Weighted clusters for the spin-3/2 Heisenberg model on the anisotropic honeycomb lattice, J = (0.5, 1)

Spins 3/2 sit on the infinite anisotropic honeycomb lattice. Its 2D cell has two sites (A1, A2), and A2(−1,0) is A2 shifted by (−1,0) cells. Each cell's three bonds form two symmetry classes:
class 1, J₁ = 0.5: A1–A2, A1–A2(−1,0) (making chains)
class 2, J₂ = 1: A1–A2(0,−1) (making dimers)
H = Σ J Sᵢ·Sⱼ counts each bond once, with ħ = 1. Bound the ground-state energy per site, e.

Bounds are rounded outwards (lower ones down, upper ones up). Unless stated otherwise, gaps and percentages come from the printed numbers.

Let c₁, c₂ be the means of ⟨S·S⟩ over each class. Then e = 0.5 c₁ + 0.5 c₂. Adding angular momenta shows c₁ + c₂ ≥ −6 on a two-arm star (A1, A2, A2(0,−1)). Multiplying by 0.5 gives e ≥ −3.0000.

Any state bounds e from above. These repeat a unit along the given cell vectors, perhaps with commuting or disjoint gates on top, so that interval arithmetic can evaluate them on the infinite lattice.
optimized unit | repeated by | e ≤
two unentangled spins | (1,0) (0,1) | −2.25 + 10⁻⁶
two spins with 3 commuting gates exp(−iθSᶻSᶻ), one a bond, in local axes | (1,0) (0,1) | −2.5536
one 8-site cluster | (2,−2) (1,1) | −2.5471
one 8-site cluster joined by three 2-site gates | (2,−2) (1,1) | −2.5954

For Anderson's cluster bound, spread one cell's total couplings, 1 for c₁ and 1 for c₂, over the matching terms in a cluster, to make an operator W. Averaged over its symmetry copies, ⟨W⟩ = 2e in the ground state, so e ≥ λ/2 for its lowest eigenvalue λ. The weights can be tuned, and other terms added with weights that cancel over equivalent places, since neither changes that average. These are five of 19 clusters tried with tuned weights, each the best trade-off of bound and simplicity in its size range, except IV, picked as a weaker contrast:
I, A1 with its three neighbours: A1, A2(0,−1), A2, A2(−1,0)
II, a class-2 bond with three of its four neighbours: A1, A2(0,−1), A1(0,−1), A1(1,−1), A2(−1,0)
III, A1 with its three neighbours and two further sites: A1, A2(0,−1), A2, A2(−1,0), A1(0,1), A1(−1,1)
IV, a hexagon: A1, A2, A1(1,0), A2(1,−1), A1(1,−1), A2(0,−1)
V, A1 with its three neighbours and four further sites: A1, A2(0,−1), A2, A2(−1,0), A1(0,−1), A1(1,−1), A1(0,1), A1(−1,1)

The table has certified lower bounds on e, with the number of free weights in brackets. The gap is from a row's best bound to the best trial state's energy, relative to that energy's magnitude, 2.5954.
cluster | sites | bonds by class | equal weights | tuned weights | added pair terms | added four-site terms | gap | seconds
I | 4 | 2+1 | −2.8002 | none free | none free | none free | 7.9% | <0.1
II | 5 | 3+1 | −2.8340 | −2.8002 (2) | −2.8002 (8) | −2.8002 (9) | 7.9% | 0.1
III | 6 | 2+3 | −2.8444 | −2.7910 (1) | −2.7910 (6) | none free | 7.5% | 0.3
IV | 6 | 4+2 | −2.9295 | none free | none free | none free | 13% | <0.1
V | 8 | 4+3 | −2.8142 | −2.7332 (2) | −2.7228 (12) | not run | 4.9% | 22
On V, tuned weights close 37% of the gap from −2.8142 and added pair terms 4.8%. The 5 sites of II beat the 6 of IV by 0.1293.

Number the sites of V from 1 to 8. Each row's terms share its weight evenly.
for | terms | equal weight | mean in a ground state of that W | tuned weight
c₁ | 1–3, 1–4 | 0.5 | −2.393 | 0.7
c₁ | 2–5, 2–6 | 0.5 | −2.750 | 0.3
c₂ | 1–2 | 1/3 | −2.579 | 0.7
c₂ | 3–7, 4–8 | 2/3 | −3.295 | 0.3
Equal weights let c₂ be −3.295 on 3–7 but −2.579 on the equivalent 1–2. Tuning gives these two terms the weights 0.15 and 0.70, and both means become −2.980 in a mixture of the tuned W's lowest states. For total Sᶻ = 1, 2, 3, 4, 5, W's lowest levels are −5.4677, −5.4677, −5.4677, −5.2084, −4.8781, and no other sector goes below the least of them. With these rounded weights, interval Cholesky factorization proves W ≥ −5.4678, so e ≥ −2.7339. The table's −2.7332 comes from a separate certificate, with the weights tuned to seven decimals.

That optimum still tells apart operators that the lattice makes equivalent. Added terms equalize the sets (a) and (b) in turn, each the best of up to four tried, using four of the ten further free weights.
set | added terms | mean just before its turn | weight
(a) | S·S on 3–4 | 2.039 | 0.06
(a) | S·S on 5–6 | 2.250 | 0.087
(a) | S·S on 7–8 | 2.038 | −0.147
(b) | S·S on 1–5, 1–6 | 2.040 | 0.071
(b) | S·S on 1–7, 1–8 | 1.988 | −0.183
(b) | S·S on 2–3, 2–4 | 2.040 | 0.112
The four earlier weights are now 0.555, 0.445, 0.776, 0.224. With this rounding, W ≥ −5.4457, so e ≥ −2.7229, a gain of 0.011. With unrounded weights, the two steps bring 77% and 23% of the gain. The table's −2.7228 comes from a separate certificate, with all twelve free weights tuned to seven decimals.

The best lower bound is the table's entry for V with added pair terms, whose certificate isn't printed. So −2.7228 ≤ e ≤ −2.5954, which is 0.3454 to 0.4728 below the unentangled state's −2.25. Quantum Monte Carlo on 968 sites at temperature 1/20 gives an uncertified −2.6260 ± 0.0006, 76% of the way from the lower bound to the upper.
uncertified mean | optimum of cluster V | best trial state | difference × coefficient in e
c₁ | −2.4822 | −2.2575 | 0.1124
c₂ | −2.9633 | −2.9335 | 0.0149
The last column adds up to 0.1273, which differs from cluster V's gap of 0.1274 owing to rounding.

Retuning cluster III, without added terms, at other values of J₁ gives these bounds, beside its uncertified means:
J₁ | e ≥ | c₁ | c₂
−0.1 | −1.9267 | 1.02 | −3.65
0.1 | −1.9322 | −1.18 | −3.63
0.3 | −2.3064 | −2.27 | −3.25
0.7 | −3.3120 | −2.66 | −2.90
0.9 | −3.8512 | −2.73 | −2.79
1.3 | −4.9607 | −2.82 | −2.60
Used as a trial state at another J₁, the original ground state has energy e + (c₁)(J₁ − 0.5), which can't be below that row's bound. Since e ≤ −2.5954, J₁ = 1.3 gives c₁ ≥ (−4.9607 + 2.5954)/0.8 ≥ −2.957 and J₁ = 0.1 gives c₁ ≤ (−1.9322 + 2.5954)/(−0.4) ≤ −1.658.